A waveguide of width 2 with one bulge

x | 0 | 1 | 7 | 11 | 17 | 19
ceiling | 2 | 3 | 1 | 0 | 1 | 0
floor | 0 | −1 | −2 | −2 | −1 | −2

Two hard walls run straight between these heights, and level beyond them. Bound the eigenvalues λₙ of −∇² below the continuum.

Bounds are rounded outwards (lower ones down, upper ones up), and all levels with the potential V are rounded down. Gaps and percentages come from the printed numbers.

The continuum's edge is π²/4 = 2.467401. A cross-section of width w costs at least V = π²/w², so the lowest level of −f″ + Vf is a lower bound. Trial states f(x) times the local transverse ground state instead see W = V + (π²(a² + ab + b²)/3 + (a − b)²/4)/w², where a and b are the floor's and ceiling's slopes. So every level of −f″ + Wf is an upper bound (Born–Huang).

x | w | a, b | Ww²
0 to 1 | 2 to 4 | −1, 1 | 4π²/3 + 1 = 14.16
1 to 7 | 4 to 3 | −1/6, −1/3 | 115π²/108 + 1/144 = 10.52
7 to 11 | 3 to 2 | 0, −1/4 | 49π²/48 + 1/64 = 10.09
11 to 17 | 2 | 1/6, 1/6 | 37π²/36 = 10.14
17 to 19 | 2 | −1/2, −1/2 | 5π²/4 = 12.34

At the energy edge − κ², the solution that decays on the left starts with f′/f = κ. By Sturm, a level lies lower exactly if f has a node or ends with f′/f < −κ. In unit steps, integrate with each step's least V at κ = 1.3, and with its largest W at κ = 1.1. The integration carries unrounded values.

to x | w there | least V | f′/f | largest W | f′/f
1 | 4 | 0.617 | 0.476 | 3.540 | 1.488
2 | 23/6 | 0.617 | 0.204 | 0.716 | 0.290
3 | 11/3 | 0.672 | 0.078 | 0.782 | −0.207
4 | 7/2 | 0.734 | 0.031 | 0.858 | −0.879
5 | 10/3 | 0.806 | 0.058 | 0.946 | −71.8
6 | 19/6 | 0.888 | 0.156 | 1.049 | node
7 | 3 | 0.984 | 0.305 | 1.168 | –
8 | 11/4 | 1.097 | 0.466 | 1.334 | –
9 | 5/2 | 1.305 | 0.656 | 1.615 | –
10 | 9/4 | 1.579 | 0.850 | 1.993 | –
11 | 2 | 1.950 | 1.053 | 2.523 | –
12 | 2 | 2.467 | 1.280 | 2.536 | –
13 | 2 | 2.467 | 1.298 | 2.536 | –
14 | 2 | 2.467 | 1.300 | 2.536 | –
15 | 2 | 2.467 | 1.300 | 2.536 | –
16 | 2 | 2.467 | 1.300 | 2.536 | –
17 | 2 | 2.467 | 1.300 | 2.536 | –
18 | 2 | 2.467 | 1.300 | 3.084 | –
19 | 2 | 2.467 | 1.300 | 3.084 | –

The first ends above −1.3 with no node, so no level is below 0.7774. The second has a node, so λ₁ ≤ 1.258. These and finer steps give these levels, where with V only the first is a bound:

step | levels with V | with W
1 | 0.8541, 1.206, 1.604, 2.047, 2.4496 | 1.064, 1.506, 2.012
1/4 | 0.8958, 1.269, 1.694, 2.152 | 0.9975, 1.401, 1.855, 2.339
1/32 | 0.9103, 1.292, 1.726, 2.189 | 0.9811, 1.375, 1.816, 2.293

Cutting off a lead 1.5 widths down with a Robin wall of coefficient κ leaves a tail that costs at least its threshold minus κ². So λₙ is at least the smaller of that and the cut region's n-th level, which finite elements bound by Lehmann–Goerisch. The same functions, with tails that decay at the rate κ, give upper bounds. Binding is the edge minus the upper bound.

n | κ | lower | upper | binding/edge | gap/binding
1 | 1.223 | 0.969346 | 0.969348 | 60.7% | 0.00013%
2 | 1.058 | 1.34702 | 1.34704 | 45.4% | 0.0018%
3 | 0.835 | 1.76994 | 1.76996 | 28.3% | 0.0029%
4 | 0.4865 | 2.23059 | 2.23060 | 9.60% | 0.0042%

Neumann cuts at x = 0 and 19 leave level 5 at or above 2.588, so exactly four levels lie below the edge. Of the binding energies of the first four, in steps of 1/32, V gives 104%, 105%, 106% and 118%, and W gives 99%, 98%, 93% and 74%.